Barta's bound for the XXZ model on a 10-site fragment of the square lattice

For 10 spins 1/2, H = Σ (SᵢˣSⱼˣ + SᵢʸSⱼʸ + 2 SᵢᶻSⱼᶻ) over 11 bonds: 1–3, 2–7, 3–4, 4–5, 4–8, 5–6, 5–9, 6–7, 6–10, 8–9, 9–10. Bound the lowest energy E with total Sᶻ = 0, and the step from E to the lowest energy with Sᶻ = 1.

Bounds are rounded outwards (lower ones down, upper ones up) unless marked “about”, and the stars' minima are rounded down. Errors and the step's range come from the printed bounds.

Rotating the sublattice {1,2,4,6,9} by π about z (Marshall) makes every exchange element −1/2, so E ≥ min Hψ/ψ for any ψ > 0 on the 252 configurations with 5 spins down. If a counts antiparallel bonds, ψ = 1 has Hψ/ψ = 5.5 − 1.5a. As a is at most 11 and averages 11×2×5×5/(10×9) = 55/9, −11 ≤ E ≤ −3.666.

Take ψ = tᵃ with t = 1.53. Exchanging an antiparallel bond's spins adds −½t^(the change in a) to the diagonal energy. The worst configuration at each a:
a | configurations | down spins of the worst | Hψ/ψ
11 | 2 | {1,2,4,6,9} | −5.5 − ½(2t⁻¹ + 6t⁻³ + 3t⁻⁴) ≥ −7.265
10 | 4 | {2,3,4,6,9} | −4.5 − ½(t + 2t⁻¹ + t⁻² + 4t⁻³ + 2t⁻⁴) ≥ −6.874
9 | 6 | {2,3,5,6,8} | −3.5 − ½(t + 1 + 4t⁻¹ + t⁻² + 2t⁻³) ≥ −6.565
8 | 32 | {3,5,6,7,8} | −2.5 − ½(t³ + t + 1 + 2t⁻¹ + t⁻² + 2t⁻³) ≥ −6.703
7 | 58 | {1,2,4,5,6} | −1.5 − ½(t⁴ + 2t + 4t⁻¹) ≥ −7.078
6 | 60 | {2…6} | −0.5 − ½(t⁴ + t³ + 2t + 2t⁻¹) ≥ −7.215
5 | 54 | {3…7} | 0.5 − ½(t⁴ + 2t³ + 2t) ≥ −7.352
4 | 24 | {2,3,4,7,8} | 1.5 − ½(t⁴ + 2t³ + t) ≥ −5.587
3 | 12 | {1,2,3,4,8} | 2.5 − ½(t⁴ + t³ + t) ≥ −2.796
So E ≥ −7.352. Raising t worsens the row a = 5, and lowering it a = 11. Numerically, those values of a hold 0.38% and 47% of the true state's weight.

For comparison, a star of d bonds with Sᶻ = m has its lowest level at −Δ/4 − ½√((d+1)²/4 + (Δ² − 1)m²) if |m| ≤ (d − 1)/2, where Δ = 2 is the zz coupling. Its polarized states, at Δd/4, lie higher. H is the sum of the stars of 2 and 3 bonds around {3,5,7,8,10}, with the minima −0.5 − ½√(1.5² + 3×0.5²) and −0.5 − ½√(2² + 3×1²), so E ≥ −4×1.367 − 1.823 = −7.291.

The eigenvector certifies −6.73090 ≤ E ≤ −6.73089. Barta's and Rayleigh's bounds, each optimized, with parameters counted after symmetry and errors relative to that upper end:
  tᵃ (1 parameter): −7.279 (8.1%) and −6.436 (4.4%)
  a factor per bond (6 parameters): −7.074 (5.1%) and −6.620 (1.6%)
  + pairs at distance 2 (13 parameters): −6.915 (2.7%) and −6.696 (0.52%)
  + all pairs (19 parameters): −6.803 (1.1%) and −6.7257 (0.077%)
Rayleigh's best t is about 1.998, and at its unrounded value Barta's bound is about −17.4.

With 4 spins down, such functions give [−5.77, −5.592]. So by them alone the step lies between −5.77 + 6.7257 = 0.9557 and −5.592 + 6.803 = 1.211. That sector's eigenvector certifies [−5.62741, −5.62740], and the two eigenvectors narrow the difference to [1.10348, 1.1035].